The total spin of the ground state of a Heisenberg magnet on a wheel with six spokes

Site i has spin sᵢ and spin vector Sᵢ (ħ = 1). How large can the total spin of a ground state be, and how much does a larger spin cost?
  (a) H = 2S₁·S₂ + 2S₁·S₆ + S₁·S₇ + 2S₂·S₃ + S₂·S₇ + 2S₃·S₄ + S₃·S₇ + 2S₄·S₅ + S₄·S₇ + 2S₅·S₆ + S₅·S₇ + S₆·S₇, with all spins 1/2
  (b) H = 3S₁·S₂ + 3S₁·S₆ + S₁·S₇ + 3S₂·S₃ + S₂·S₇ + 3S₃·S₄ + S₃·S₇ + 3S₄·S₅ + S₄·S₇ + 3S₅·S₆ + S₅·S₇ + S₆·S₇, with all spins 1/2

(a) First take a + b, where a = (1,2)(3,4)(5,6), b = (1,6)(2,3)(4,5) are products of singlets (↑↓ − ↓↑)/√2, with the free spin up. Between two of them, Sᵢ·Sⱼ is −3/4 or 3/4 times the overlap if their bonds link i to j in an odd or even number of steps, and otherwise 0. So
  ⟨a|H|a⟩ = (3/4)(−2 − 2 − 2) = −9/2
  ⟨a|b⟩ = 1/4, ⟨a|H|b⟩ = (3/16)(−2 − 2 − 2 − 2 − 2 − 2) = −9/4
  ⟨b|H|b⟩ = (3/4)(−2 − 2 − 2) = −9/2
and ⟨H⟩ = [−9/2 + 2·(−9/4) − 9/2]/[1 + 2·(1/4) + 1] = −27/5 = −5.4.

Over all pairs of a group with total spin S, Σ Sᵢ·Sⱼ = [S(S+1) − Σ sᵢ(sᵢ+1)]/2. Two groups of sites whose spins add up to p and q have, at total spin S, a scalar product of at least [S(S+1) − p(p+1) − q(q+1)]/2. When a block's field μ equals one of its allowed values of S, S(S+1)/2 − μS is least there. A multiplet of spin 3/2 or more has a member with Σᵢ Sᵢᶻ ≥ 3/2. On it, write H as the sum of the left sides in
  2[S₁·S₂ − (S₁ + S₂)ᶻ] ≥ 2[(2 − 2·(3/4))/2 − 1] = −3/2
  S₁·S₆ − (S₁ + S₆)ᶻ ≥ (2 − 2·(3/4))/2 − 1 = −3/4
  S₂·S₃ − (S₂ + S₃)ᶻ ≥ −3/4
  2[S₃·S₄ − (S₃ + S₄)ᶻ] ≥ −3/2
  S₄·S₅ − (S₄ + S₅)ᶻ ≥ −3/4
  2[S₅·S₆ − (S₅ + S₆)ᶻ] ≥ −3/2
  S₁·S₆ + S₁·S₇ + S₆·S₇ − (3/2)(S₁ + S₆ + S₇)ᶻ ≥ (15/4 − 3·(3/4))/2 − 9/4 = −3/2
  S₂·S₃ + S₂·S₇ + S₃·S₇ − (3/2)(S₂ + S₃ + S₇)ᶻ ≥ −3/2
  S₄·S₅ + S₄·S₇ + S₅·S₇ − (3/2)(S₄ + S₅ + S₇)ᶻ ≥ −3/2
  (9/2)Σᵢ Sᵢᶻ ≥ 27/4
The shared terms add up: −2 − 1 − 1·(3/2) + 9/2 = 0 for S₁ᶻ, S₂ᶻ, S₄ᶻ; 1 + 1 = 2 for S₁·S₆, S₂·S₃, S₄·S₅; −1 − 2 − 1·(3/2) + 9/2 = 0 for S₆ᶻ, S₃ᶻ, S₅ᶻ; −1·(3/2) − 1·(3/2) − 1·(3/2) + 9/2 = 0 for S₇ᶻ. So its energy is at least −9/2 = −4.5.

Every ground state therefore has spin 1/2, and reaching spin 3/2 costs at least −9/2 + 27/5 = 9/10 = 0.9. Numerically (uncertified) the two energies are −5.606 and −3.736, so that is 48% of the true cost.

(b) First take a + b, where a = (1,2)(3,4)(5,6), b = (1,6)(2,3)(4,5). So
  ⟨a|H|a⟩ = (3/4)(−3 − 3 − 3) = −27/4
  ⟨a|b⟩ = 1/4, ⟨a|H|b⟩ = (3/16)(−3 − 3 − 3 − 3 − 3 − 3) = −27/8
  ⟨b|H|b⟩ = (3/4)(−3 − 3 − 3) = −27/4
and ⟨H⟩ = [−27/4 + 2·(−27/8) − 27/4]/[1 + 2·(1/4) + 1] = −81/10 = −8.1.

A multiplet of spin 3/2 or more has a member with Σᵢ Sᵢᶻ ≥ 3/2. On it, write H as the sum of the left sides in
  2(−S₇ᶻ) ≥ −1
  3[S₁·S₂ − (S₁ + S₂)ᶻ] ≥ 3[(2 − 2·(3/4))/2 − 1] = −9/4
  2[S₁·S₆ − (S₁ + S₆)ᶻ] ≥ −3/2
  2[S₂·S₃ − (S₂ + S₃)ᶻ] ≥ −3/2
  3[S₃·S₄ − (S₃ + S₄)ᶻ] ≥ −9/4
  2[S₄·S₅ − (S₄ + S₅)ᶻ] ≥ −3/2
  3[S₅·S₆ − (S₅ + S₆)ᶻ] ≥ −9/4
  S₁·S₆ + S₁·S₇ + S₆·S₇ − (3/2)(S₁ + S₆ + S₇)ᶻ ≥ −3/2
  S₂·S₃ + S₂·S₇ + S₃·S₇ − (3/2)(S₂ + S₃ + S₇)ᶻ ≥ −3/2
  S₄·S₅ + S₄·S₇ + S₅·S₇ − (3/2)(S₄ + S₅ + S₇)ᶻ ≥ −3/2
  (13/2)Σᵢ Sᵢᶻ ≥ 39/4
Here −2 − 1·(3/2) − 1·(3/2) − 1·(3/2) + 13/2 = 0 for S₇ᶻ; −3 − 2 − 1·(3/2) + 13/2 = 0 for S₁ᶻ, S₂ᶻ, S₄ᶻ; 2 + 1 = 3 for S₁·S₆, S₂·S₃, S₄·S₅; −2 − 3 − 1·(3/2) + 13/2 = 0 for S₆ᶻ, S₃ᶻ, S₅ᶻ. So its energy is at least −7.

Every ground state therefore has spin 1/2, and reaching spin 3/2 costs at least −7 + 81/10 = 11/10 = 1.1. Numerically the two energies are −8.408 and −5.854, so that is 43% of the true cost.